How a Zeeman field on C6 polarizes the rest of cytosine

Cytosine, C₄H₅N₃O, is the planar ring NH–C(O)–N–C(NH₂)–CH–CH, numbered 1 to 6 in that order, with O7 on C2 and N8 on C4. The ring atoms lie on a circle in the yz plane, with z pointing from its centre to N1 and numbers increasing from +z towards +y, and outside bonds are radial (120° angles within substituents). It has N1–C2 = 1.41, C2–N3 = 1.39, N3–C4 = 1.32, C4–C5 = 1.44, C5–C6 = 1.36, C6–N1 = 1.36, C2–O7 = 1.22, C4–N8 = 1.35, N–H = 1.01 and C–H = 1.09 Å. Ĥ is the Coulomb Hamiltonian of 10 π electrons (48 more are frozen) in 8 orbitals: π₁² π₂² π₃² π₄² π₅² of Hartree–Fock (RHF) in cc-pVDZ, and the 3 virtual π combinations closest to the STO-3G space. Its rounded integrals define a finite-basis problem, not the continuum one. Energies are in Eh, with totals counted from E(RHF) = −392.645 Eh. The Fock levels are π₁ −0.616 (28% on N1), π₂ −0.534 (43% on N8), π₃ −0.479 (36% on O7), π₄ −0.377 (41% on N8), π₅ −0.331 (30% on C5), π₆ 0.193 (37% on C6), π₇ 0.269 (38% on C2) and π₈ 0.427 (23% on C4). Percentages are uncertified weights of orbitals on atoms and, below, of vectors in excitations i → a of the RHF determinant (only the largest are listed).

ψ is the lowest of 1176 ¹A′ states (in Cs), with energy E₀. Let O_b be the π spin S_z on atom b, in Löwdin-orthogonalized projections of the valence STO-3G functions. Adding −εO_a to Ĥ, where a is C6, changes ⟨O_b⟩ by εR_b to first order. Bound R_b, first when b is N3. Bounds are rounded outwards. Widths are taken from the printed bounds; other table entries, intermediate steps and diagnostics use unrounded values.

As an exception, the self-response's ratio to the uncoupled one comes from the printed numbers. Its range is rounded outwards.

R_b = 2⟨f|K⁻¹|g⟩, where K = Ĥ − E₀, and f and g are O_aψ and O_bψ, both triplets. An untimed diagonalization, then verified, supplies ψ and the gap in K ⪰ Δ for each symmetry in which f has a part:
symmetry | states | lowest state | Δ | f consists of | ‖f‖ | ‖g‖ | ⟨f, g⟩
³A′ | 1512 | 72% π₅ → π₆ | 0.203 | 27% π₃ → π₆ and 15% π₅ → π₆ | 0.3937 | 0.3683 | −0.0136

For any x and y, with residuals r = f − Kx and s = g − Ky, J = ⟨f, y⟩ + ⟨x, s⟩ is off by ⟨r|K⁻¹|s⟩. As ‖2K⁻¹ − 1/Δ‖ ≤ 1/Δ, R_b lies in 2J + (⟨r, s⟩ ± ‖r‖‖s‖)/Δ (Barnsley–Robinson). With x = y = 0 this is (−0.01357 ± 0.3937×0.3683)/0.203 ≈ [−0.79, 0.65]. Taking x = f/ω, with f's mean excitation energy ω = 0.305, and y likewise, gives −0.1775 + (−0.005250 ± 0.1598×0.1580)/0.203 ≈ [−0.33, −0.07]. Later rows make J stationary in larger spaces: the span of O_cψ over all atoms c, or excitations of the determinant. Widths are relative to the uncertified R_b = −0.221.
x and y | dimension | ms | 2J | centre shift | ± | R_b | relative width | R_a
x = y = 0 | 0 | 15 | 0 | −0.067 | 0.714 | [−0.79, 0.65] | 652% | [0.00, 1.53]
x ∝ f, y ∝ g | 1 | 18 | −0.178 | −0.026 | 0.124 | [−0.33, −0.07] | 118% | [1.01, 1.27]
span of all O_cψ | 7 | 19 | −0.165 | −0.06 | 0.092 | [−0.32, −0.13] | 86% | [1.07, 1.26]
singles | 15 | 29 | −0.156 | −0.132 | 0.521 | [−0.81, 0.24] | 475% | [0.91, 2.03]
up to doubles | 150 | 32 | −0.169 | −0.129 | 0.49 | [−0.79, 0.20] | 448% | [0.96, 2.03]
up to triples | 600 | 38 | −0.2193 | −0.01 | 0.0364 | [−0.266, −0.192] | 33% | [1.144, 1.219]
up to quadruples | 1170 | 76 | −0.2204 | −0.0057 | 0.0173 | [−0.244, −0.208] | 16% | [1.149, 1.185]
up to quintuples | 1467 | 110 | −0.221433 | −0.000021 | 0.000066 | [−0.22152, −0.22138] | 0.063% | [1.15284, 1.15300]

The 7 vectors made from the correlated ψ give an interval 5.2 times narrower than the 150 excitations of the determinant.

For all atoms, beside the uncertified sum over uncoupled RHF orbitals:
b | bonds from C6 | ⟨f, g⟩ | uncoupled | x ∝ f, y ∝ g | span of all O_cψ | up to quintuples | first of all the trial spaces to fix the sign
C6 | 0 | 0.1550 | 0.347 | [1.01, 1.27] | [1.07, 1.26] | [1.15284, 1.15300] | x ∝ f, y ∝ g
N1 | 1 | −0.0319 | −0.058 | [−0.20, −0.04] | [−0.16, −0.04] | [−0.091447, −0.091353] | x ∝ f, y ∝ g
C5 | 1 | −0.1163 | −0.242 | [−1.09, −0.82] | [−1.07, −0.89] | [−0.96992, −0.96981] | x ∝ f, y ∝ g
C2 | 2 | 0.0015 | 0.001 | [−0.07, 0.12] | [−0.023, 0.070] | [0.019482, 0.019543] | up to quadruples
C4 | 2 | 0.0042 | −0.006 | [−0.03, 0.17] | [0.01, 0.16] | [0.07845, 0.07862] | span of all O_cψ
N3 | 3 | −0.0136 | −0.035 | [−0.33, −0.07] | [−0.32, −0.13] | [−0.22152, −0.22138] | x ∝ f, y ∝ g
O7 | 3 | 0.0022 | 0.0004 | [−0.03, 0.11] | [0.003, 0.082] | [0.039906, 0.040003] | span of all O_cψ
N8 | 3 | −0.0012 | −0.008 | [−0.057, 0.036] | [−0.038, 0.021] | [−0.008240, −0.008168] | up to quintuples

Alternation of the sign with the number of bonds provably fails at O7. The uncoupled estimate has the wrong sign at C4. By the best bounds on R_a, the self-response is 3.32 to 3.33 times the uncoupled one.